Certifying the spin gap of the cation of divinyl ketone in the Pariser–Parr–Pople model

The neutral parent is C₅H₆O, with the SMILES C=CC(=O)C=C. Its six heavy atoms, numbered in that order, have one π orbital each, and the five bonds are 1–2–3–4, 5–6 and 3–5. The Hamiltonian is H = −t Σ hᵢⱼ + Σ εᵢnᵢ + U Σ nᵢ↑nᵢ↓ + Σ Vᵢⱼ(nᵢ − 1)(nⱼ − 1), where hᵢⱼ = Σσ (c†ᵢσ cⱼσ + h.c.) hops along a bond. Here t = 2.4 eV and U = 11.26 eV. The site energy εᵢ is −4 eV on oxygen 4, and 0 elsewhere. The geometry is idealized as flat, with bonds of 1.4 Å and 120° angles; 1–2–3–5 and 2–3–5–6 are trans. The last sum has each pair of atoms once. At r Å apart, Vᵢⱼ is Ohno's form U/√(1 + (Ur/14.4)²) rounded to 0.01 eV, which at the shortest distances gives 7.59 eV at 1.40 Å, 5.25 eV at 2.425 Å and 4.68 eV at 2.80 Å.

For five π electrons in this finite lattice model, E(S) is the lowest energy with total spin S. Which spin lies lowest, and by how much?

Bounds are rounded outwards (lower ones down, upper ones up). Gaps and percentages come from the rounded numbers.

The Hückel levels are −5.7407, −3.0889, −2.4000, 0.4248, 2.4000 and 4.4048 eV, so five free electrons leave an open shell, with one in the orbital at −2.4000 eV. Atom by atom, the frontier orbital is (0.50, 0.50, 0, 0, −0.50, −0.50) at −2.4000 eV.

S | multiplets | free electrons | E(S) ≤ (numerical eigenvector)
1/2 | 210 | −20.06 | −16.213
3/2 | 84 | −16.55 | −14.056
5/2 | 6 | −8.40 | −8.404

The trial states suggest Δ = E(3/2) − E(1/2) ≈ 2.157 eV, but a positive lower bound on Δ needs a lower bound on E(3/2) above −16.213 eV. We minimize ⟨H⟩ over moments for which ⟨A†B⟩ is a positive semidefinite matrix, and verify the dual solution in interval arithmetic. The sector enters as ⟨A†Z⟩ = 0 for Z = Σnᵢ − 5 and the total Sᶻ − S and S⁺, which annihilate a multiplet's top state. Operators that lead to an impossible sector are set to annihilate the state. Moments are averaged over the symmetry (1↔6, 2↔5). Rung 0 draws A and B from 1, cᵢσ, nᵢ, nᵢ↑nᵢ↓, cᵢ↑cᵢ↓ and the spins Sᵢ, and each later rung adds a family, all together with adjoints, spin-rotated images and i ↔ j.

rung | added | moments | seconds | E(1/2) ≥ | E(3/2) ≥ | Δ ≥ | Δ ≤
0 | – | 123 and 123 | 0.2 | −19.916 | −16.782 | −0.569 | 5.860
1 | nᵢ↓cᵢ↑ on the 6 atoms | 173 and 173 | 0.3 | −18.524 | −15.956 | 0.257 | 4.468
2 | c†c and cc on all 15 pairs (the D, Q and G conditions) | 623 and 623 | 5.2 | −16.322 | −14.059 | 2.154 | 2.266
3 | Sᶻᵢcⱼ↑ + S⁻ᵢcⱼ↓ on the 5 bonds | 701 and 701 | 5.6 | −16.320 | −14.059 | 2.154 | 2.264
4 | nᵢcⱼ↑ on the 5 bonds | 834 and 834 | 6.4 | −16.289 | −14.059 | 2.154 | 2.233
5 | c†ⱼ↓cᵢ↑cᵢ↓ on the 5 bonds | 1002 and 1002 | 8.1 | −16.261 | −14.059 | 2.154 | 2.205
6 | Sᶻᵢcₖ↑ + S⁻ᵢcₖ↓ on the 5 pairs i, k two bonds apart | 1219 and 1219 | 13 | −16.251 | −14.059 | 2.154 | 2.195
7 | the spin-½ parts of c†cc, one factor per atom, on the 5 connected triples | 1846 and 1846 | 42 | −16.228 | −14.057 | 2.156 | 2.172

Rung 1 is the first to prove Δ > 0, and the last bracket is 0.74% as wide as the expected gap. For the other spins, a certified diagonalization gives E(5/2) ≥ −8.405 eV. So the ground state is a doublet, and these bounds put every other spin at least 2.156 eV higher. Here the sectors are small enough for verified Cholesky factorizations of H − E. With the numerical eigenvectors they give −16.2140 ≤ E(1/2) ≤ −16.2139 eV and −14.0565 ≤ E(3/2) ≤ −14.0564 eV, so 2.1574 ≤ Δ ≤ 2.1576 eV. The differences of each rung's two lower bounds, 2.568, 2.263, 2.261, 2.230, 2.202, 2.192 and 2.171 eV from rung 1 on, are only estimates. At rung 7, a rotation-invariant mixture with only ⟨S²⟩ ≥ 15/4 has 821 moments and gives E(3/2) ≥ −14.140 eV, a loss of 0.083 eV. Keeping Sᶻ = 3/2 but dropping the condition on S⁺ gives −14.057 eV, with no loss at these digits.

Some uncertified moments at rung 7, beside the symmetry-averaged trial states', are:

moment | S = 1/2, optimum | S = 1/2, trial | S = 3/2, optimum | S = 3/2, trial
⟨Sᶻ₁⟩ | 0.048 | 0.047 | 0.343 | 0.344
⟨Sᶻ₂⟩ | 0.042 | 0.041 | 0.163 | 0.163
⟨Sᶻ₃⟩ | −0.036 | −0.036 | 0.075 | 0.075
⟨Sᶻ₄⟩ | 0.358 | 0.360 | 0.411 | 0.411
⟨h₁₂⟩ | 1.470 | 1.476 | 0.853 | 0.853
⟨h₂₃⟩ | 0.975 | 0.975 | 1.131 | 1.131
⟨h₃₄⟩ | 1.011 | 1.008 | 0.732 | 0.732
electrons per orbital at −5.7407 | 1.794 | 1.793 | 1.781 | 1.782
electrons per orbital at −3.0889 | 1.177 | 1.178 | 1.160 | 1.160
electrons per orbital at −2.4000 | 1.903 | 1.909 | 1.011 | 1.011
electrons per orbital at 0.4248 | 0.078 | 0.074 | 1.003 | 1.003
electrons per orbital at 2.4000 | 0.035 | 0.034 | 0.030 | 0.030